Choosing moments to bound the energy of a C₂₄H₁₈ hydrocarbon with four hexagons in the Hubbard model

The molecule is C₂₄H₁₈, with the SMILES C=CC(=Cc1c2ccccc2cc2ccccc12)c1ccccc1. Its 24 carbons, numbered in that order, have one π orbital each, and the 27 bonds are 1–2–…–18, 19–20–21–22–23–24, 3–19, 5–18, 6–11, 13–18 and 19–24. The Hamiltonian is H = −t Σ hᵢⱼ + U Σ nᵢ↑nᵢ↓, where hᵢⱼ = Σσ (c†ᵢσ cⱼσ + h.c.) hops along a bond. Here t = 1 and U = 8, so energies are in units of t.

E₀ is the lowest energy of this finite lattice model with 24 π electrons. Which of 11 families of constraints raise a lower bound on it most cheaply?

Bounds are rounded outwards (lower ones down, upper ones up). Unless stated otherwise, gaps and percentages come from the printed numbers.

The Hückel levels are ±2.486, ±2.217, ±2, ±1.763, ±1.470, ±1.414, ±1 (four times), ±0.753 and ±0.263, so 24 free electrons close a shell below a gap of 0.526, at a total of −32.73. With the interaction, the best determinant found, which breaks spin symmetry with |n↑ − n↓| up to 0.97, gives E₀ ≤ −6.610, and a matrix-product state of bond dimension 200 gives E₀ ≤ −8.616. Their difference, 2.006, serves as the correlation energy.

A ground state makes the matrix ⟨A†B⟩ positive semidefinite for A, B in any list of operators, and has ⟨A†(Σnᵢ − 24)⟩ = 0, so the least ⟨H⟩ under these conditions is a lower bound. The first list has 1, cᵢσ, nᵢ, nᵢ↑nᵢ↓, cᵢ↑cᵢ↓, the spins Sᵢ and their adjoints. Averaging over spin rotations, particle–hole conjugation and the four permutations of the atoms that preserve H leaves 666 unknown moments, and the bound is −32.733, which up to rounding is no better than dropping the interaction. No state has the optimal moments found. They make atom 2 empty, single and double with probabilities p₀ = 0.000, p₁ = 1.000 and p₂ = 0.000, for which Cauchy–Schwarz limits √(⟨h₁₂⟩² + ⟨h₂₃⟩²) to √(8p₁)(√p₀ + √p₂) = 0.00, yet they have √(1.762² + 0.898²) = 1.98.

At atom 3 the equations of motion are
  [c₃↑, H] = −c₂↑ − c₄↑ − c₁₉↑ + 8n₃↓c₃↑,
  [n₃↓c₃↑, H] = 8n₃↓c₃↑ − (n₃↓c₂↑ − S⁻₃c₂↓ + c†₂↓c₃↑c₃↓) − (n₃↓c₄↑ − S⁻₃c₄↓ + c†₄↓c₃↑c₃↓) − (n₃↓c₁₉↑ − S⁻₃c₁₉↓ + c†₁₉↓c₃↑c₃↓).
They suggest some of these 11 candidates, each taken together with adjoints, spin-rotated images and i ↔ j:
- Hubbard operators: nᵢ↓cᵢ↑ on the 24 atoms
- bond hops: c†ᵢσ cⱼσ′ on the 27 bonds
- bond pairs: cᵢσ cⱼσ′ on the 27 bonds
- spin-dressed electrons: Sᶻᵢcⱼ↑ + S⁻ᵢcⱼ↓ on the 27 bonds
- pair-dressed holes: c†ⱼ↓cᵢ↑cᵢ↓ on the 27 bonds
- electron triples: cᵢ↑cᵢ↓cⱼ↑ on the 27 bonds
- distant spin dressings: Sᶻᵢcₖ↑ + S⁻ᵢcₖ↓ on the 37 pairs i, k two bonds apart
- distant pair dressings: c†ₖ↓cᵢ↑cᵢ↓ on the 37 pairs i, k two bonds apart
- two-site density matrices: ρ ⪰ 0 on the 27 bonds
- three-site density matrices: ρ ⪰ 0 on the 37 connected triples
- stationarity conditions: ⟨[H, A†B]⟩ = 0, true of any eigenstate, for A and B of the form cᵢ↑ or nᵢ↓cᵢ↑

Each round tries every candidate left. The table gives the share of the remaining gap that it closes, and in brackets the moments that it adds. Of those that close at least 2% and a third of the round's largest share, the best per added moment is kept. A row ends when its family is kept, and too large means over 3500 moments. Nothing tried in round 5 reaches 2%, so we stop there. Figures for sets whose bounds aren't printed use unrounded values.

candidate | round 1 | round 2 | round 3 | round 4 | round 5
Hubbard operators | 88% (206) | 79% (190)
bond hops | 84% (903) | 71% (903) | 1% (903) | 14% (880) | 0.4% (792)
bond pairs | 66% (324) | 46% (324) | 0% (324) | 0% (301) | 1% (278)
spin-dressed electrons | 0% (588) | 37% (572) | 50% (850)
pair-dressed holes | 58% (553) | 25% (553) | 5% (831) | 1% (1415) | too large
electron triples | 0% (352) | 15% (336) | 0% (336) | 0% (336) | 0.4% (271)
distant spin dressings | 0% (928) | 24% (928) | 17% (1302) | too large | too large
distant pair dressings | 0% (980) | 12% (980) | 0.5% (1354) | too large | too large
two-site density matrices | 45% (16)
three-site density matrices | 85% (792) | 72% (776) | 27% (734) | 36% (627)
stationarity conditions | 0% (272) | 0% (272) | <0.1% (201) | 0.2% (201) | 1% (178)

round | added | moments | largest block | seconds for the kept set | E₀ ≥ | gap/correlation energy
1 | two-site density matrices | 682 | 17 | 0.6 | −21.971 | 666%
2 | Hubbard operators | 872 | 32 | 0.8 | −11.403 | 139%
3 | spin-dressed electrons | 1722 | 64 | 3.8 | −9.997 | 69%
4 | three-site density matrices | 2349 | 64 | 8.7 | −9.505 | 44%

The spin-dressed electrons work together with the two-site density matrices: they raise the bound by under 0.001 in round 1, but by 5.007 in round 2. Once the Hubbard operators are in, the gain from three-site density matrices falls from 9.681 to 0.761. Leaving one family out of the final set multiplies its gap by 1.00 (two-site density matrices), 2.8 (Hubbard operators), 2.3 (spin-dressed electrons) and 1.55 (three-site density matrices).

Here are some uncertified moments of the optima found, beside the symmetry-averaged trial state's. Some spin correlations are left out.

moment | round 1 | round 2 | round 4 | trial state
⟨n₁↑n₁↓⟩ | 0.041 | 0.024 | 0.025 | 0.025
⟨n₂↑n₂↓⟩ | 0.041 | 0.042 | 0.039 | 0.037
⟨n₃↑n₃↓⟩ | 0.041 | 0.054 | 0.051 | 0.046
⟨n₄↑n₄↓⟩ | 0.041 | 0.038 | 0.041 | 0.037
⟨n₅↑n₅↓⟩ | 0.039 | 0.054 | 0.053 | 0.048
⟨n₆↑n₆↓⟩ | 0.042 | 0.054 | 0.054 | 0.050
⟨n₇↑n₇↓⟩ | 0.045 | 0.040 | 0.041 | 0.038
⟨h₁₂⟩ | 1.101 | 0.832 | 0.796 | 0.825
⟨h₂₃⟩ | 1.101 | 0.710 | 0.535 | 0.456
⟨h₃₄⟩ | 1.101 | 0.723 | 0.730 | 0.712
⟨h₃,₁₉⟩ | 1.095 | 0.665 | 0.536 | 0.435
⟨h₄₅⟩ | 1.077 | 0.726 | 0.637 | 0.504
⟨h₅₆⟩ | 1.076 | 0.678 | 0.608 | 0.559
⟨h₆₇⟩ | 1.112 | 0.727 | 0.665 | 0.567
⟨S₁·S₂⟩ | – | – | −0.584 | −0.624
⟨S₂·S₃⟩ | – | – | −0.283 | −0.222
⟨S₃·S₄⟩ | – | – | −0.464 | −0.485
⟨S₃·S₁₉⟩ | – | – | −0.252 | −0.194
⟨S₄·S₅⟩ | – | – | −0.365 | −0.269
⟨S₅·S₆⟩ | – | – | −0.317 | −0.313

With the multipliers checked in interval arithmetic, the families kept give −9.505 ≤ E₀ ≤ −8.616. For other values of U, here is the bracket with the first list and Hubbard operators, and the share of it that one more family closes. Families that would need 1800 moments or more in the original model are left out.

U | 1 | 2 | 4 | 16
E₀ ≤ | −27.094 | −22.323 | −15.285 | −4.467
E₀ ≥ | −27.465 | −23.393 | −17.655 | −6.404
bond hops | 0% | <0.1% | 0.4% | 0.3%
bond pairs | 0% | 0% | 0% | 0%
spin-dressed electrons | 44% | 51% | 50% | 54%
pair-dressed holes | 8% | 8% | 6% | 2%
electron triples | 0% | 0% | 0% | 0%
two-site density matrices | 0% | 0% | 0% | 0%
three-site density matrices | 8% | 12% | 17% | 38%
stationarity conditions | 0% | 0% | 0% | 0%